Is Seidl's plan optimal for four electrons with a softened Coulomb repulsion?

On a continuous line, the unit cells from x = 0 to 8 have constant densities ρ = A 0.1, B 0.3, C 0.65, D 0.95, E 0.95, F 0.65, G 0.3, H 0.1. Pairs at distance d repel with w = 1/√(d² + 6.25). V is the least mean repulsion of any plan, a joint distribution of the 4 positions with density ρ.

Bounds on V are rounded outwards (lower ones down, upper ones up), and percentages come from the printed numbers. Numbers after “at least” are rounded down, and those after “within” up, as is the constant κ.

With ∫xρ = 16 and ∫x²ρ ≈ 73.93, the mean d² of a pair is at most about (2/3)(73.93 − 256/4) = 6.62, which would need a fixed centre of mass. As w is falling and convex in d², V ≥ 1.672.

The running totals of ρ are 0.1, 0.4, 1.05, 2, 2.95, 3.6, 3.9, 4. Seidl's plan puts particles where they reach t, t + 1, t + 2 and t + 3, for t uniform in (0, 1), moving linearly through
t | positions | repulsion, at the unrounded positions
0 | 0, 2.92, 4, 5.08 | 1.686
0.05 | 0.5, 3, 4.05, 5.15 | 1.740
0.1 | 1, 3.05, 4.11, 5.23 | 1.798
0.4 | 2, 3.37, 4.42, 5.69 | 1.881
0.6 | 2.31, 3.58, 4.63, 6 | 1.881
0.9 | 2.77, 3.89, 4.95, 7 | 1.798
0.95 | 2.85, 3.95, 5, 7.5 | 1.740
1 | 2.92, 4, 5.08, 8 | 1.686
Integrating over t gives V ≤ 1.827633. The plan would be optimal if w were convex in d, but w is concave below d ≈ 1.77. The tangent at d = 3.19 stays under w down to 0, and using it on that stretch makes w convex and gives V ≥ 1.770878. The two differ because neighbours come within 1.06.

A plan on cell centres becomes a continuous one, with the same distances, when all particles slide together across their cells. This one gives V ≤ 1.833:
probability | cells | d | repulsion, rounded
0.1 | ADEF | 3, 4, 5, 1, 2, 1 | 0.2561 + 0.2120 + 0.1789 + 0.3714 + 0.3123 + 0.3714 = 1.7021
0.3 | BDEF | 2, 3, 4, 1, 2, 1 | 0.3123 + 0.2561 + 0.2120 + 0.3714 + 0.3123 + 0.3714 = 1.8355
0.05 | CCEF | 0, 2, 3, 2, 3, 1 | 0.4000 + 0.3123 + 0.2561 + 0.3123 + 0.2561 + 0.3714 = 1.9082
0.1 | CDEF | 1, 2, 3, 1, 2, 1 | 0.3714 + 0.3123 + 0.2561 + 0.3714 + 0.3123 + 0.3714 = 1.9949
0.3 | CDEG | 1, 2, 4, 1, 3, 2 | 0.3714 + 0.3123 + 0.2120 + 0.3714 + 0.2561 + 0.3123 = 1.8355
0.1 | CDEH | 1, 2, 5, 1, 4, 3 | 0.3714 + 0.3123 + 0.1789 + 0.3714 + 0.2120 + 0.2561 = 1.7021
0.05 | CDFF | 1, 3, 3, 2, 2, 0 | 0.3714 + 0.2561 + 0.2561 + 0.3123 + 0.3123 + 0.4000 = 1.9082

For a lower bound, take any plan and round each coordinate up or down at random, independently and without bias, to a mesh of spacing h. That adds a variance of h²/6 on average, so if w″ ≤ κ the repulsion rises by at most κh²/6 for each pair, or κh² in all. Here w″ peaks at d² = 9.375, and κ = 0.013 suffices. Whatever the plan, each cell's weight goes equally to its ends, giving node occupations m. So for any potential u on the nodes, the rounded plan costs at least the mesh bound, Σmu + min(repulsion − Σu), minimized over all their configurations. For h = 1, with an optimal u rounded:
x = 0, 1, 2, 3, 4, 5, 6, 7, 8: m = 0.05, 0.2, 0.475, 0.8, 0.95, 0.8, 0.475, 0.2, 0.05; u = 0, 0.123, 0.268, 0.411, 0.471, 0.435, 0.292, 0.146, 0.024
Rounded down, Σmu is 1.4452 and the minimum is 0.3570, with particles at 1, 3, 5 and 5.

Finer meshes, with upper bounds from sliding plans across cells of side h (the best of which stands for V in gap/V), give
h | nodes | mesh bound | κh², rounded up | V ≥ | V ≤ | gap/V | time
1 | 9 | 1.802 | 0.013 | 1.789 | 1.833 | 2.4% | 0.01 s
1/2 | 17 | 1.8157 | 0.0033 | 1.8124 | 1.8234 | 0.60% | 0.01 s
1/4 | 33 | 1.81883 | 0.00082 | 1.81801 | 1.82077 | 0.15% | 0.06 s
1/8 | 65 | 1.81966 | 0.00021 | 1.81945 | 1.82015 | 0.038% | 0.4 s
1/16 | 129 | 1.819870 | 0.000051 | 1.819819 | 1.819994 | 0.0096% | 6 s

In the finest mesh plan, particles come as close as 0.062, and the centre of mass has variance 0.10, against 0.24 in Seidl's. A particle's mean distance to its nearest neighbour, by its cell, is (uncertified)
cell | A | B | C | D | E | F | G | H
Seidl's plan | 2.49 | 1.71 | 1.21 | 1.05 | 1.05 | 1.21 | 1.71 | 2.49
mesh plan | 2.88 | 2.15 | 0.88 | 0.70 | 0.70 | 0.88 | 2.15 | 2.88

The best of these bounds are 1.819819 ≤ V ≤ 1.819994, so Seidl's plan is too high by at least 0.41%. Changing the range in w = 1/√(d² + s), and taking the better of the mesh h = 1/8 and the bounds from Seidl's plan:
s | V ≥ | V ≤ | Seidl's plan | which is
1 | 2.8098 | 2.8125 | 2.8125 | within 0.097%, but not proved optimal
2.25 | 2.4148 | 2.4160 | 2.4160 | within 0.050%, but not proved optimal
16 | 1.29902 | 1.29929 | 1.30635 | too high by at least 0.54%
56.25 | 0.76000 | 0.76007 | 0.76278 | too high by at least 0.35%